A strict-correlation bound on the ground state of three electrons hopping on 8 sites of a square lattice

A finite lattice model has three spin-½ electrons, at most two per site. The sites are A (0,0), B (1,0), C (2,0), D (0,1), E (1,1), F (2,1), G (1,2), H (2,2):

  A B C
  D E F
    G H

The screened pair energy 100 exp(−r/3)/r is rounded to w = 72, 44, 26, 21, 14 at squared distances r² = 1, 2, 4, 5, 8. A pair on one site has w = 110. An attraction −w to each of B, C and E (−110 on the site itself) gives the rounded site energies v = A −142, B −254, C −226, D −137, E −226, F −188, G −119, H −91. With n_i counting the particles on site i, the Hamiltonian is Ĥ = T + Σ v_i n_i + W, where W is the total repulsion and T hops with amplitude −t = −10 along the bonds AB, AD, BC, BE, CF, DE, EF, EG, FH, GH. E₀ is its lowest eigenvalue.

Bounds are rounded outwards (lower ones down, upper ones up). Gaps come from the printed numbers.

The pair energies are
    A   B   C   D   E   F   G   H
A 110  72  26  72  44  21  21  14
B     110  72  44  72  44  26  21
C         110  21  44  72  21  26
D             110  72  26  44  21
E                 110  72  72  44
F                     110  44  72
G                         110  72
H                             110

Upper bounds. Without hopping, the best configuration (list of occupied sites) is BCE, with repulsion 72 + 72 + 44 = 188 and site energy −706, so E₀ ≤ −518. A trial vector from diagonalizing 224 states of least |S_z| gives E₀ ≤ −541.15, with ⟨n⟩ = A 0.04, B 0.93, C 0.96, D 0.05, E 0.90, F 0.07, G 0.04, H 0.003 (rounding makes them total 2.99). Gaps are relative to the 23.15 that hopping gains.

Lower bounds. For any potential u, Ĥ = (T + Σ (v_i + u_i) n_i) + (W − Σ u_i n_i). The first part describes free fermions, and is at least the sum of its lowest filled levels, which are rounded down here. The second is classical, and is at least its minimum over the 112 configurations.
1. Take u = 0. The filled levels sum to −2·261.21 − 227.43 = −749.85. The classical minimum is 66, at ACH. So E₀ ≥ −683.85 (gap 616%).
2. Take u = −v, which leaves bare hopping. The filled levels sum to −2·26.77 − 14.15 = −67.69. The classical minimum is 188 − 706 = −518, at BCE. So E₀ ≥ −585.69 (gap 192%).
3. Take the mean field of the trial occupations, Σ_{j≠i} w_ij ⟨n_j⟩ + 55⟨n_i⟩, rounded and shifted: u = (46, 100, 73, 41, 78, 89, 24, 0). The filled levels sum to −2·169.41 − 152.35 = −491.17. The classical minimum is 114 − 230 = −116, at BDF. So E₀ ≥ −607.17 (gap 285%).
4. Maximize over u, which is Kohn–Sham theory with the strictly correlated functional, and round: u = (15, 89, 65, 6, 69, 54, 0, 0). The filled levels sum to −2·180.59 − 161.92 = −523.10. The classical minimum is 114 − 149 = −35, at ACE (tied with BCE, BCG, BCH and BDF). So E₀ ≥ −558.10 (gap 73%).

Before u is rounded, mixtures of the free ground states and of the classical minima share one density, A 0.05, B 0.95, C 0.91, D 0.09, E 0.87, F 0.09, G 0.04, H 0.003 (uncertified). The determinant of the filled levels is itself a trial state, with energy at most −529.2. The gap of 16.95 has two sources: the trial vector lies 7.77 above step 4's sum of levels and 9.18 above its classical minimum. Eight of the vector's likeliest configurations are
configuration | repulsion W | Σu | W − Σu above its minimum | probability
BCE | 72 + 72 + 44 = 188 | 223 | 0 | 0.634
CEE | 44 + 44 + 110 = 198 | 203 | 30 | 0.049
CCE | 110 + 44 + 44 = 198 | 199 | 34 | 0.041
BBE | 110 + 72 + 72 = 254 | 247 | 42 | 0.039
BCD | 72 + 44 + 21 = 137 | 160 | 12 | 0.034
BBC | 110 + 72 + 72 = 254 | 243 | 46 | 0.034
ACE | 26 + 44 + 44 = 114 | 149 | 0 | 0.032
BCG | 72 + 26 + 21 = 119 | 154 | 0 | 0.031

Changing the hopping, with u optimized anew and each gap relative to that hopping's gain:
t | E₀ ≥, with u = 0 | E₀ ≥, best u | E₀ ≤ | gap
2 | −668.7 | −524.32 | −519.14 | 454%
5 | −672.3 | −535.71 | −524.71 | 164%
10 | −683.9 | −558.10 | −541.15 | 73%
15 | −700.6 | −583.22 | −562.71 | 46%
50 | −873.8 | −789.08 | −757.68 | 13%
200 | −1835.8 | −1784.49 | −1745.88 | 3.1%